Rotational levels of ²⁸Si³⁵Cl⁺ up to J = 80

For the ¹Σ⁺ state of ²⁸Si³⁵Cl⁺, let ρ = r/(1.958 Å) > 0 be the scaled bond length and z = 1 − 1/ρ. At rotational quantum number J, in cm⁻¹,

H_J = 0.2829(−d²/dρ² + J(J + 1)/ρ²) + V, V = 406100z² − 400000z³ − 320000z⁴ − 788000z⁵ + 15000000z⁶.

The constant B = 0.2829 belongs to the reduced mass 15.542 u. V was fitted to CCSD(T)/def2-TZVPP energies from 1.76 to 2.28 Å (rms error 2 cm⁻¹ about its unrounded minimum) and made to keep a single well outside that range; the rounded numbers define H_J.

Bound the lowest eigenvalue E(J) for J ≤ 80, and the rotational constant B₀ = 0.2829⟨1/ρ²⟩ of the J = 0 state. All claims are about this model, not about experiment.

Bounds, including the coefficients of linear ones, the range of B₀'s percentage change and any figure marked "at least", are rounded outwards (lower ones down, upper ones up). Gaps and percentages come from the printed numbers.

By Sturm's theorem V ≥ 329300z² for all z < 1. The right side is Kratzer's potential, 329300/ρ² − 658600/ρ + 329300. Its 1/ρ² term joins the centrifugal one, leaving a Coulomb problem at any J. With g = 329300/0.2829 = 1164015.55 and n = ½ + √(g + (J + ½)²),

E(J) ≥ 329300·(1 − g/n²).

At J = 0, n = 1079.395641 and E ≥ 305.0; at J = 80, n = 1082.394543 and E ≥ 2125.5. The curve 329000z², also under V and with its own g = 1162955.11, gives a lower bound β on the next level when n is raised by 1.

Trial functions ρ^p exp(−bρ) have rational moments. For J = 0 take p = 1196.74 and b = 1195, so that (2393.48 − k)⟨zᵏ⁺¹⟩ = (3.48 − 2k)⟨zᵏ⟩ + k⟨zᵏ⁻¹⟩ and ⟨z⟩ = 0.00145, ⟨z²⟩ = 0.000418876, ⟨z³⟩ = 1.12×10⁻⁶, ⟨z⁴⟩ = 5.24×10⁻⁷, ⟨z⁵⟩ = 8.91×10⁻¹⁰ and ⟨z⁶⟩ = 1.10×10⁻⁹. The kinetic energy is 0.2829·1195²/2392.48 = 168.858 and ⟨V⟩ = 170.105 − 0.450 − 0.168 − 0.001 + 0.016. The sum ε, rounded up below, is an upper bound, and with the variance σ² Temple's lower bound is ε − σ²/(β − ε).

J | Kratzer's bound | p | b | ε | σ² | β | Temple's bound
0 | 305.0 | 1196.74 | 1195 | 338.37 | 71.3 | 913.4 | 338.23
20 | 423.6 | 1197.1 | 1195 | 456.85 | 71.0 | 1031.6 | 456.72
40 | 767.7 | 1196.1 | 1193 | 800.64 | 71.1 | 1374.7 | 800.50
60 | 1335.8 | 1194.8 | 1190 | 1368.56 | 71.1 | 1941.2 | 1368.42
80 | 2125.5 | 1191.1 | 1184 | 2158.71 | 72.2 | 2728.8 | 2158.57

At J = 80 the gap between the bounds, relative to the rotational energy 1820, is 1.8% with Kratzer's curve (300 ms) and 0.0077% with Temple's (70 ms, given β). Mixing in the powers ρ^(p−2) to ρ^(p+2) gives [2158.665429, 2158.665460], or 1.7×10⁻⁶% (4 ms, given β, p and b), and with ρ^(p−4) to ρ^(p+4) the gap is 5.5×10⁻⁸% (7 ms). Those nine functions give 338.325907 ≤ E(0) ≤ 338.325908, 456.812996 ≤ E(20) ≤ 456.812997, 800.595064 ≤ E(40) ≤ 800.595065, 1368.516843 ≤ E(60) ≤ 1368.516844 and 2158.665454 ≤ E(80) ≤ 2158.665455.

H_J is linear in λ = J(J + 1), so E is a minimum of linear functions and concave in λ. It lies above the chord from λ = 0 to 6480, and below the line given by the J = 0 trial function, whose ⟨1/ρ²⟩ is 2390²/(2393.48·2392.48). For all 81 values of J at once,

338.325 + 0.280916λ ≤ E(J) ≤ 338.37 + 0.282196λ.

At J = 40 (λ = 1640) this reads 799.02724 ≤ E ≤ 801.17144. The chord loses 1.6 there, against 33 for Kratzer's curve.

B₀ is the slope at λ = 0, so it lies between the slopes of the chords on either side. The operator is just as well defined for the unphysical λ = ±¼. Thirteen functions give E ≥ 338.255358362 at λ = −¼, E ≤ 338.325907119 at 0 and E ≥ 338.396455849 at ¼, so 0.28219492 ≤ B₀ ≤ 0.28219503. Zero-point motion thus changes the rotational constant of ²⁸Si³⁵Cl⁺ by −0.2493% to −0.2491%. Dunham's first-order estimate, with ω = 2√(0.2829·406100) and a₁ = −400000/406100 − 2, is B + 3B²(1 + a₁)/ω = 0.28219696, too high by at least 1.9×10⁻⁶.

Concavity also makes the rigid rotor E(0) + B₀λ an upper bound. Its certified excess, beside the usual centrifugal estimate (0.2829²/406100)λ², is:

J | excess | estimate
20 | [0.034776, 0.034825] | 0.0347641
40 | [0.53051, 0.53070] | 0.530055
60 | [2.64247, 2.64288] | 2.63995
80 | [8.28353, 8.28425] | 8.27528

At J = 80 the estimate is too low by at least 0.0082.

Gaps and ratios use the printed bounds unless stated. Intermediate decimals and uncertified values are each rounded from full precision.